Gap of an XYZ ferromagnet at its factorizing field on the kagome lattice

Spins ½ sit on the kagome lattice (each site has 4 neighbours). H sums a term h over the bonds: P + Q, where P projects on 3|↑↑⟩ − 5|↓↓⟩ and Q on the singlet. Bound the least nonzero level Δ in the limit of large tori.

All bounds are rounded outwards (lower ones down, upper ones up). The percentage width comes from the printed bounds.

In Pauli matrices, h = 1/2 − (8/17)XX′ − (1/34)YY′ − (2/17)(Z + Z′). The two uniform products of |↑⟩ ± (√15/5)|↓⟩ have zero energy, and overlap by 1/4 per site. This H also governs the second moments of a random circuit of Haar gates on sites of dimension 4.

Upper bounds. Call one ground state's spin 0 and the orthogonal spin 1. Then h gives 01 the energy 16/17 and 11 the energy 2/17, with amplitude −1/17 for 01 ↔ 10 and −√15/17 for 01 ↔ 11. Waves of a few flips become orthogonal to both ground states on large tori. One flip spread evenly over all sites costs 4 × 15/17 = 60/17. The normalized uniform waves of one flip and two on bonds have the matrix [[60/17,−2√30/17], [−2√30/17,96/17]], whose lowest level gives Δ ≤ 3.35. Bloch waves of all configurations within 1, 2, 3 moves of one flip (9, 35, 152 per cell, 0.04 s) give 3.35, 3.33, 3.32, and 89.0% of the best one's weight is on single flips. Allowing up to 5 moves gains nothing in the first 3 digits.

Lower bounds come from H² ≥ γH. In H², products of disjoint bonds are ≥ 0, and adjacent ones obey {h,h′} ≥ −c(h + h′), with c set by the worse parity sector of three spins:
on ↑↑↑, ↓↓↑, ↓↑↓, ↑↓↓: h + h′ = [[18,−15,0,−15], [−15,42,−17,0], [0,−17,34,−17], [−15,0,−17,42]]/34, {h,h′} = [[81,−195,255,−195], [−195,425,−357,257], [255,−357,289,−357], [−195,257,−357,425]]/578, c = 4/17
Also h² = h. So each bond is left with γ = 1 − 6 × 4/17 ≈ −0.41, which proves nothing.

Knabe's argument squares the star of bonds at each site, which counts each adjacent pair once and each h² twice. The star of 4 has gap ≥ 0.866 (a root of 289x³ − 1598x² + 2587x − 1230). Then each bond is left with γ = 0.866 + 0.866 − 1, and Δ ≥ 0.732.
The triangles of bonds have gap 26/17. Square each instead, correct the count of h², and pay c for the adjacent pairs left over. Then each bond is left with γ = 1 × 26/17 − 4 × 4/17, and Δ ≥ 10/17.

A semidefinite program instead splits H² − γH, sharing out its nearby products and each P and Q among clusters so that every cluster's operator is ≥ 0:
clusters added | shapes so far | unknown weights | Δ ≥ | seconds
three connected sites | 2 | 4 | 0.696 | 0.02
a site with its neighbours and all their mutual bonds | 3 | 13 | 1.31 | 0.04
loops of 3 and 6 sites | 4 | 18 | 1.49 | 0.08
all connected sets of 4 | 7 | 40 | 1.50 | 0.1
all connected sets of 5 | 15 | 137 | 1.98 | 0.3
two loops with a common bond, up to 7 sites | 16 | 163 | 2.62 | 0.5
Without the products of disjoint bonds, the last row would give 1.23.

So 2.62 ≤ Δ ≤ 3.32, a width of 21% of the upper bound.